An organic radical with 10 nuclei, in a field

An electron spin 1/2 has H = 200 Sᶻ + Σ A S·I (model values, MHz) with 1 × ¹⁴N (I = 1, A = 24), 3 × ¹H (I = 1/2, A = 20) and 6 × ¹H (I = 1/2, A = −8). Bound the lowest energy E at M = Sᶻ + Σ Iᶻ = −2, 0 and 2.

Bounds are rounded outwards (lower ones down, upper ones up), and the pieces' minima and the coefficients in Hψ/ψ are rounded down. Gains and percentages come from the printed bounds.

A star of bonds has no sign problem, so by Perron–Frobenius each group's total spin K is maximal in the lowest state, K = (1, 3/2, 3). Give each a piece A S·K + βSᶻ − μm, with m = Sᶻ + Kᶻ. These sum to H − μM if Σβ = 200 + 2μ, and then E ≥ μM + the sum of their minima. Their lower Breit–Rabi levels are −A/4 − μm − ½√(A²(K+½)² + 2Aβm + β²), or AK/2 ± β/2 − μm in the stretched states m = ±(K+½). With μ = 0, β = (103, 97, 0) gives E ≥ −65.953 − 66.011 − 12.000 = −143.964 at every M.

Barta's bound is E ≥ min Hψ/ψ for any ψ > 0, with the off-diagonal elements made negative. View a group as 2K qubits with n up, and take ψ = Π zⁿ. To the diagonal energy, flip-flops add −Σ|A|z(2K − n)/2 with the electron up, and −Σ|A|n/(2z) with it down.

M = −2. The basis state Sᶻ = −1/2, Kᶻ = (1, 1/2, −3) gives E ≤ −(200 + 24×1 + 20×1/2 + 8×3)/2 = −129. With μ = −9 the minima are:
  A = 24, β = 89, at m = 1/2: −6 + 4.5 − ½√(36² + 2136 + 89²) ≥ −54.776
  A = 20, β = 118, at m = 0: −5 − ½√(40² + 118²) ≥ −67.298
  A = −8, β = −25, at m = −7/2 (stretched): −12 + 12.5 − 31.5 ≥ −31.000
So E ≥ −54.776 − 67.298 − 31.000 + 18 = −135.074. With z = (4.3, 3.5, 0.24), Hψ/ψ is at least:
  electron up, Σn = 3: −128.96 + 63.6n₁ + 45n₂ − 3.04n₃, least at (0, 0, 3): −138.08
  electron down, Σn = 4: −85 − 14.791n₁ − 12.858n₂ − 12.667n₃, least at (2, 2, 0): −140.298
So E ≥ −140.298 by Barta. Diagonalizing 20 states certifies [−132.3309, −132.3308], with ⟨Kᶻ⟩ ≈ (0.84, 0.64, −2.99).

M = 0. The basis state Sᶻ = −1/2, Kᶻ = (1, 3/2, −2) gives E ≤ −(200 + 24×1 + 20×3/2 + 8×2)/2 = −135. With μ = 2.6 the minima are:
  A = 24, β = 86, at m = 1/2: −6 − 1.3 − ½√(36² + 2064 + 86²) ≥ −59.156
  A = 20, β = 80, at m = 1: −5 − 2.6 − ½√(40² + 3200 + 80²) ≥ −60.516
  A = −8, β = 39.2, at m = −5/2: 2 + 6.5 − ½√(28² + 1568 + 39.2²) ≥ −22.680
So E ≥ −59.156 − 60.516 − 22.680 = −142.352. With z = (3.7, 3.7, 3.7), Hψ/ψ is at least:
  electron up, Σn = 5: −203.6 + 56.4n₁ + 47n₂ + 10.8n₃, least at (0, 0, 5): −149.6
  electron down, Σn = 6: −85 − 15.244n₁ − 12.703n₂ + 2.918n₃, least at (2, 3, 1): −150.679
So E ≥ −150.679 by Barta. Diagonalizing 24 states certifies [−137.6986, −137.6985], with ⟨Kᶻ⟩ ≈ (0.99, 1.49, −1.99).

M = 2. The basis state Sᶻ = −1/2, Kᶻ = (1, 3/2, 0) gives E ≤ −(200 + 24×1 + 20×3/2)/2 = −127. With μ = 3.7 the minima are:
  A = 24, β = 73, at m = 1/2: −6 − 1.85 − ½√(36² + 1752 + 73²) ≥ −53.613
  A = 20, β = 66.4, at m = 1: −5 − 3.7 − ½√(40² + 2656 + 66.4²) ≥ −55.243
  A = −8, β = 68, at m = −1/2: 2 + 1.85 − ½√(28² + 544 + 68²) ≥ −34.725
So E ≥ −53.613 − 55.243 − 34.725 + 7.4 = −136.181. With z = (4.29, 5.348, 16.87), Hψ/ψ is at least:
  electron up, Σn = 7: −583.28 + 63.48n₁ + 63.48n₂ + 63.48n₃, least at (2, 3, 2): −138.92
  electron down, Σn = 8: −85 − 14.798n₁ − 11.87n₂ + 3.762n₃, least at (2, 3, 3): −138.92
So E ≥ −138.92 by Barta. Diagonalizing 20 states certifies [−130.2629, −130.2628], with ⟨Kᶻ⟩ ≈ (0.99, 1.49, 0.01).

Each bound's distance from the upper end of E's enclosure, relative to that end's gain below the basis state. The last two bounds optimize a log ψ that is quadratic in the n's:
M | gain | pieces | Barta | quadratic, lower | quadratic, upper
−2 | 3.3308 | 82% | 239% | −132.361 (0.91%) | −132.3300 (0.024%)
0 | 2.6985 | 172% | 481% | −138.65 (35%) | −137.6977 (0.030%)
2 | 3.2628 | 181% | 265% | −130.95 (21%) | −130.2620 (0.025%)